A strict-correlation bound on the ground state of four electrons hopping on 9 sites of a simple cubic lattice

A finite lattice model has four spin-polarized electrons, at most one per site. The sites are A (0,0,0), B (0,1,0), C (1,2,0), D (0,3,0), E (1,3,0), F (2,3,0), G (0,1,1), H (0,2,1), J (0,3,1). The Coulomb pair energy 120/r is rounded to w = 120, 85, 69, 60, 54, 49, 42, 40, 38, 33 at squared distances r² = 1, 2, 3, 4, 5, 6, 8, 9, 10, 13. A trap 36r² around C gives the rounded site energies v = A 180, B 72, C 0, D 72, E 36, F 72, G 108, H 72, J 108. With n_i counting the particles on site i, the Hamiltonian is Ĥ = T + Σ v_i n_i + W, where W is the total repulsion and T hops with amplitude −t = −5 along the bonds AB, BG, CE, DE, DJ, EF, GH, HJ. E₀ is its lowest eigenvalue.

Bounds are rounded outwards (lower ones down, upper ones up). Gaps come from the printed numbers.

The pair energies are
    B  C  D   E   F   G   H   J
A 120 54 40  38  33  85  54  38
B     85 60  54  42 120  85  54
C        85 120  85  69  85  69
D           120  60  54  85 120
E               120  49  69  85
F                    40  49  54
G                       120  60
H                           120

Upper bounds. Without hopping, the best configuration (list of occupied sites) is BCDF, with repulsion 85 + 60 + 42 + 85 + 85 + 60 = 417 and site energy 216, so E₀ ≤ 633. A trial vector from diagonalizing 126 states gives E₀ ≤ 627.09, with ⟨n⟩ = A 0.01, B 0.90, C 0.99, D 0.78, E 0.02, F 0.99, G 0.09, H 0.02, J 0.19 (rounding makes them total 3.99). Gaps are relative to the 5.91 that hopping gains.

Lower bounds. For any potential u, Ĥ = (T + Σ (v_i + u_i) n_i) + (W − Σ u_i n_i). The first part describes free fermions, and is at least the sum of its lowest filled levels, which are rounded down here. The second is classical, and is at least its minimum over the 126 configurations.
1. Take u = 0. The filled levels sum to −0.70 + 35.33 + 70.04 + 71.31 = 175.98. The classical minimum is 310, at AFGJ. So E₀ ≥ 485.98 (gap 2388%).
2. Take u = −v, which leaves bare hopping. The filled levels sum to −9.81 − 8.32 − 5.56 − 1.96 = −25.65. The classical minimum is 417 + 216 = 633, at BCDF. So E₀ ≥ 607.35 (gap 334%).
3. Take the mean field of the trial occupations, Σ_{j≠i} w_ij ⟨n_j⟩, rounded and shifted: u = (56, 12, 65, 44, 216, 0, 88, 125, 88). The filled levels sum to 64.86 + 71.86 + 83.61 + 115.50 = 335.83. The classical minimum is 355 − 448 = −93, at AEGJ. So E₀ ≥ 242.83 (gap 6502%).
4. Maximize over u, which is Kohn–Sham theory with the strictly correlated functional, and round: u = (0, 77, 156, 82, 148, 78, 53, 92, 54). The filled levels sum to 146.34 + 148.90 + 150.82 + 155.29 = 601.35. The classical minimum is 420 − 396 = 24, at ACEH (tied with BCDF, BCFJ, BEFH and CDFG). So E₀ ≥ 625.35 (gap 29%).

Before u is rounded, mixtures of the free ground states and of the classical minima share one density, A 0.02, B 0.85, C 0.96, D 0.72, E 0.06, F 0.98, G 0.13, H 0.06, J 0.22 (uncertified). The determinant of the filled levels is itself a trial state, with energy at most 629.9. The gap of 1.74 has two sources: the trial vector lies 0.85 above step 4's sum of levels and 0.89 above its classical minimum. Eight of the vector's likeliest configurations are
configuration | repulsion W | Σu | W − Σu above its minimum | probability
BCDF | 85 + 60 + 42 + 85 + 85 + 60 = 417 | 393 | 0 | 0.685
BCFJ | 85 + 42 + 54 + 85 + 69 + 54 = 389 | 365 | 0 | 0.178
CDFG | 85 + 85 + 69 + 60 + 54 + 40 = 393 | 369 | 0 | 0.083
BCFH | 85 + 42 + 85 + 85 + 85 + 49 = 431 | 403 | 4 | 0.016
CFGJ | 85 + 69 + 69 + 40 + 54 + 60 = 377 | 341 | 12 | 0.0098
ACDF | 54 + 40 + 33 + 85 + 85 + 60 = 357 | 316 | 17 | 0.0067
BCEF | 85 + 54 + 42 + 120 + 85 + 120 = 506 | 459 | 23 | 0.0053
BCDE | 85 + 60 + 54 + 85 + 120 + 120 = 524 | 463 | 37 | 0.0034

Changing the hopping, with u optimized anew and each gap relative to that hopping's gain:
t | E₀ ≥, with u = 0 | E₀ ≥, best u | E₀ ≤ | gap
2 | 489.3 | 631.703 | 631.934 | 22%
5 | 485.9 | 625.35 | 627.09 | 29%
8 | 480.2 | 615.72 | 619.77 | 31%
20 | 443.0 | 566.68 | 578.54 | 22%
80 | 181.3 | 292.16 | 310.90 | 5.8%
200 | −396.3 | −297.32 | −271.66 | 2.8%